The saturation field of the spin-(1, 5/2) XXZ comb with single-ion anisotropy

Each cell n ∈ ℤ has spins aₙ and bₙ of lengths 1 and 5/2 (ħ = 1), and

H = H₀ − h Sᶻ_total, with H₀ = Σₙ [−(aˣₙaˣₙ₊₁ + aʸₙaʸₙ₊₁) − 2 aᶻₙaᶻₙ₊₁ + 2 (aˣₙbˣₙ + aʸₙbʸₙ) + 4 aᶻₙbᶻₙ − (aᶻₙ)² − (bᶻₙ)²].

Bracket h_sat, the least h at which the polarized state is a ground state.

Bounds and percentage ranges are rounded outwards (lower ends down, upper ends up), but values after ≈ are rounded to the nearest. Excesses come from the printed numbers.

The polarized state has ⟨H₀⟩ = −2 × 1 + 4 × 5/2 − 1 − 25/4 = 0.75 per cell. A magnon (one spin lowered by a step) of momentum k costs an eigenvalue of h + T, where the Hermitian matrix T has

T_aa = −5 − 2 cos k, T_bb = 0, T_ab = √10.

With u = cos k, det(h + T) = h² − 2uh − 5h − 10. This is h² − 7h − 10 at k = 0 and (h − 5)(h + 2) at k = π. Over all k, the largest root in h occurs at k = 0. Below it a magnon lowers the energy, so h_sat ≥ h₁ = (7 + √89)/2 ≈ 8.21699.

For each spin let ν = s − Sᶻ and β = S⁺/√(2s). Then, summing the quadratic form over sites, H = const + β†(h + T)β + V, with

V = Σₙ [−2 ν(aₙ)ν(aₙ₊₁) + 4 ν(aₙ)ν(bₙ) + (h − 7) ν(aₙ)(ν(aₙ) − 1)/2 + (h − 5) ν(bₙ)(ν(bₙ) − 1)/5].

Magnons attract through ν(aₙ)ν(aₙ₊₁), so h₁ might not suffice.

N magnons that change H₀ by E prove h_sat ≥ −E/N. A site named twice is lowered twice. On Bloch sums of the magnon pairs a₁a₁, a₁a₂, a₁a₃ and a₁a₄ with momentum 0, H₀ changes by [[−12, −2, 0, 0], [−2, −12, −2, 0], [0, −2, −10, −2], [0, 0, −2, −10]], with lowest level at most −14.6055, so h_sat ≥ 7.3027, not yet above h₁. Each row below limits the span from the first magnon to the last, in sites ordered a₁, b₁, a₂, …, which cramps the larger N.

N | greatest span | states | momentum | mean span | h_sat ≥ | above h₁?
2 | 48 | 98 | 0 | 3.5 | 8.32523 | yes
3 | 24 | 649 | 0 | 4.1 | 8.49359 | yes
4 | 12 | 885 | 0 | 4.3 | 8.70706 | yes
5 | 8 | 873 | 0 | 4.7 | 8.90774 | yes
6 | 6 | 674 | 0 | 4.3 | 9.06647 | yes

The six magnons favour a₁a₁a₂a₂a₃a₃ (77%), a₁a₂a₃a₃a₄a₄ (5.4%) and a₁a₁a₂a₂a₃a₄ (4.8%), with the rest spread over other configurations. A matrix-product state of bond dimension 16 has ⟨H₀⟩ ≤ −19.782677 and ⟨Sᶻ⟩ ≥ 1.499999 per cell, which gives h_sat ≥ (0.75 + 19.782677)/(3.5 − 1.499999) ≥ 10.26633.

From above, H is the sum of the translates of

K = −(aˣ₁aˣ₂ + aʸ₁aʸ₂) − 2 aᶻ₁aᶻ₂ + 2 (aˣ₁bˣ₁ + aʸ₁bʸ₁) + 4 aᶻ₁bᶻ₁ − (1/2) [(aᶻ₁)² + (aᶻ₂)²] − (bᶻ₁)² − h[(1/2) (aᶻ₁ + aᶻ₂) + bᶻ₁],

whose polarized state lies below all its states with 1, 2, 3 and 4 magnons beyond h ≈ 16.406, 16.593, 12.059 and 10.232 respectively (no larger number needs more than the highest of these), so h_sat ≤ 16.593. Longer runs of sites, and added terms that cancel between translates, give these upper bounds:

best cluster tried of each length | equal shares | best terms added | excess over 10.26633 | time
a₁b₁a₂ | 16.593 | 10.2694 | 0.030% | 0.09 s
a₁…b₂ | 10.2677 | 10.2677 | 0.013% | 0.2 s
a₁…a₃ | 13.906 | 10.26640 | 0.00068% | 1 s

So 10.26633 ≤ h_sat ≤ 10.26640, which exceeds h₁ by 24.9 to 25.0%. The lower bound comes from the matrix-product state, and the upper from the row a₁…a₃, by separate certificates that are not printed.

With coupling g on (aᶻₙ)² + (bᶻₙ)², and 2, 3 and 4 magnons kept within spans of only 32, 16 and 10 sites, which can understate or hide their binding:

g | h₁ | reached at | from 2 to 4 magnons | best upper bound on a₁…a₃
−0.25 | (43 + √1001)/8 ≈ 9.3298 | k = 0 | 9.3831 (N = 3) | 10.3340
−0.5 | (19 + √281)/4 ≈ 8.9408 | k = 0 | 9.1112 (N = 4) | 10.3079
−1.5 | (9 + √449)/4 ≈ 7.5474 | k = 0 | 8.4749 (N = 4) | 10.2349
−2 | 1 + √35 ≈ 6.9161 | k = 0 | 8.3727 (N = 4) | 10.2100
−3 | (−3 + √209)/2 ≈ 5.7284 | k = 0 | 8.2764 (N = 4) | 10.1734